Charge transfer with three strictly correlated electrons on 5 sites of a square lattice

A finite lattice model has three electrons, at most two per site. The sites are A (0,0), B (1,0), C (0,1), D (1,1), E (0,2):

  A B
  C D
  E

The Coulomb pair energy 60/r is rounded to w = 60, 42, 30, 27 at squared distances r² = 1, 2, 4, 5. A pair on one site has w = 120. For 0 ≤ x ≤ 0.6 the mean occupations are ρ = A 1.9 − x, B 0.4, C 0.6 − x, D 0.1 + x, E x. A plan is a mixture of configurations (lists of occupied sites) with these means, and V(x) is the least mean repulsion of any plan.

The pair energies are
    A   B   C   D   E
A 120  60  60  42  30
B     120  42  60  27
C         120  60  60
D             120  42
E                 120

Lower bounds. For a potential u on the sites, let c be the least of repulsion minus summed u over the 30 configurations. Averaging over a plan gives V(x) ≥ c + Σ u_i ρ_i(x), a line of slope u_D + u_E − u_A − u_C. Each u below is optimal at the stated x, and a configuration that attains c is in brackets.
1. At x = 0, u = (138, 60, 60, 24, 0) has c = 240 − 336 = −96 (AAB) and Σuρ = 324.6 − 174x, so V ≥ 228.6 − 174x.
2. At x = 0.6, u = (90, 48, 45, 45, 0) has c = 204 − 225 = −21 (AAD) and Σuρ = 221.7 − 90x, so V ≥ 200.7 − 90x.
3. Lines 1 and 2 cross at x ≈ 0.33, where u = (90, 27, 45, 24, 0) has c = 204 − 204 = 0 (AAD) and Σuρ = 211.2 − 111x, so V ≥ 211.2 − 111x.
4. Lines 1 and 3 cross at x ≈ 0.28, where u = (123, 60, 45, 24, 0) has c = 240 − 306 = −66 (AAB) and Σuρ = 287.1 − 144x, so V ≥ 221.1 − 144x.

Upper bounds. At both ends, and wherever the highest line changes, a plan attains it:
x = 0: 0.5 AAC + 0.3 AAB + 0.1 AAD + 0.1 ABC costs 0.5·240 + 0.3·240 + 0.1·204 + 0.1·162 = 228.6.
Lines 1 and 4, x = 7.5/30 = 0.25: 0.35 AAD + 0.35 ABC + 0.25 AAE + 0.05 AAB costs 0.35·204 + 0.35·162 + 0.25·180 + 0.05·240 = 185.1.
Lines 4 and 3, x = 9.9/33 = 0.3: 0.4 AAD + 0.3 ABC + 0.2 AAE + 0.1 ABE costs 0.4·204 + 0.3·162 + 0.2·180 + 0.1·117 = 177.9.
Lines 3 and 2, x = 10.5/21 = 0.5: 0.4 AAD + 0.3 ABE + 0.2 ADE + 0.1 ABC costs 0.4·204 + 0.3·117 + 0.2·114 + 0.1·162 = 155.7.
x = 0.6: 0.3 AAD + 0.3 ABE + 0.3 ADE + 0.1 ABD costs 0.3·204 + 0.3·117 + 0.3·114 + 0.1·162 = 146.7.
Mixing neighbouring plans attains it in between, so V is exact throughout. Its greatest sag below its end-to-end chord is 9.75, and relative to that the largest gap was 36% with 2 lines and 8.1% with 3.

At a kink two potentials are optimal, so their difference stops a combination of counts n from fluctuating:
x | slope | in every optimal plan
0.25 | −174 → −144 | n(AC) = 2
0.3 | −144 → −111 | n(AB) = 2
0.5 | −111 → −90 | n(BD) = 1
For any bias b between −144 and −111, V(x) − bx is least at x = 0.3.